Sharing out the kinetic energy in Li₂H₂⁷⁺ as a rhombus

Nuclei 1,2 (charge 1) are at height z = 0, 0.5 from the z axis, at azimuths 0° and 180°; nucleus 3 (charge 3) is at (0,0,0.8); nucleus 4 (charge 3) is at (0,0,−0.8). They are held fixed. An electron in ℝ³, at distances r₁, …, r₄ from them, has H = −½Δ − 1/r₁ − 1/r₂ − 3/r₃ − 3/r₄ in atomic units. How well do fragments of fewer than 4 nuclei bound its ground energy E from below?

Bounds are rounded outwards (lower ones down, upper ones up). Gaps, and the percentages of them closed, come from the printed bounds.

The point group D₂h makes the sites within {1,2} and {3,4} equivalent. The distances are
site | to 1 | to 2 | to 3 | to 4
1 | 0 | 1 | 0.943 | 0.943
3 | 0.943 | 0.943 | 0 | 1.6

If H is an average of Hamiltonians with charges on fewer sites, E is at least the average of their ground energies, since H's ground state is a trial state for each of these fragments. If each fragment's weight is shared among its images under D₂h, it's enough to match the total charges 2 on {1,2} and 6 on {3,4}. Single atoms do best with charge 8 each and the weights 1/4 and 3/4, which gives E ≥ −32. For more sites, a search with linear programs picks weights, and charges in steps of 0.5. Pairs are certified in spheroidal coordinates, larger fragments by Birman–Schwinger.

With nearest-neighbour pairs:
−½Δ − 2/r₁ − 6/r₃ (sites 0.943 apart) ≥ −20.14, weight 1
Its images average to H, so E ≥ −20.14.

With all pairs:
−½Δ − 4/r₁ − 4/r₂ (sites 1 apart) ≥ −12.74, weight 1/4
−½Δ − 4/r₃ − 4/r₄ (sites 1.6 apart) ≥ −10.65, weight 3/4
The charges add up: (1/4)(8) = 2 on {1,2}; (3/4)(8) = 6 on {3,4}. So E ≥ −(1/4)(12.74) − (3/4)(10.65) ≥ −11.18.

With triples:
−½Δ − 2/r₁ − 3/r₃ − 3/r₄ (sites 0.943, 0.943, 1.6 apart) ≥ −9.31, weight 1
Its images average to H, so E ≥ −9.31.

All 4 nuclei together, with 18 Sturmian shells each, give −9.083 ≤ E ≤ −9.064 in 1.8 s. Gaps are measured from −9.064.
fragments | site sets tried | lower | gap/(−E) | previous gap closed | added time
atoms | 2 | −32 | 253% | – | –
nearest-neighbour pairs | 1 | −20.14 | 122% | 52% | 0.3 s
all pairs | 3 | −11.18 | 23% | 81% | 0.2 s
triples | 2 | −9.31 | 2.7% | 88% | 7.8 s

By weight, the chosen pairs are 1.45 apart, against 1.06 over all 6 pairs. Searching again without one pair and its equivalents takes −11.18 to −20.14 for {3,4} and −11.87 for {1,2}. The pair bound lets each fragment choose its own state, with these uncertified moments:
state | ⟨−½Δ⟩ | ⟨1/r⟩ at 1,2 | ⟨1/r⟩ at 3,4
{1,2}, charges 4, 4 | 7.01 | 2.47 | –
{3,4}, charges 4, 4 | 7.45 | – | 2.26
all 4 | 3.7 | 1.31 | 1.69
On average they pay 7.34 of kinetic energy for 18.5 of attraction, where the real state pays 3.7 for 12.8.

The nuclei repel by at least 19.34, so the −20.14 from nearest-neighbour pairs, unlike the atoms' bound, puts this geometry above −4.5, the energy of Li²⁺ and 3 distant bare nuclei.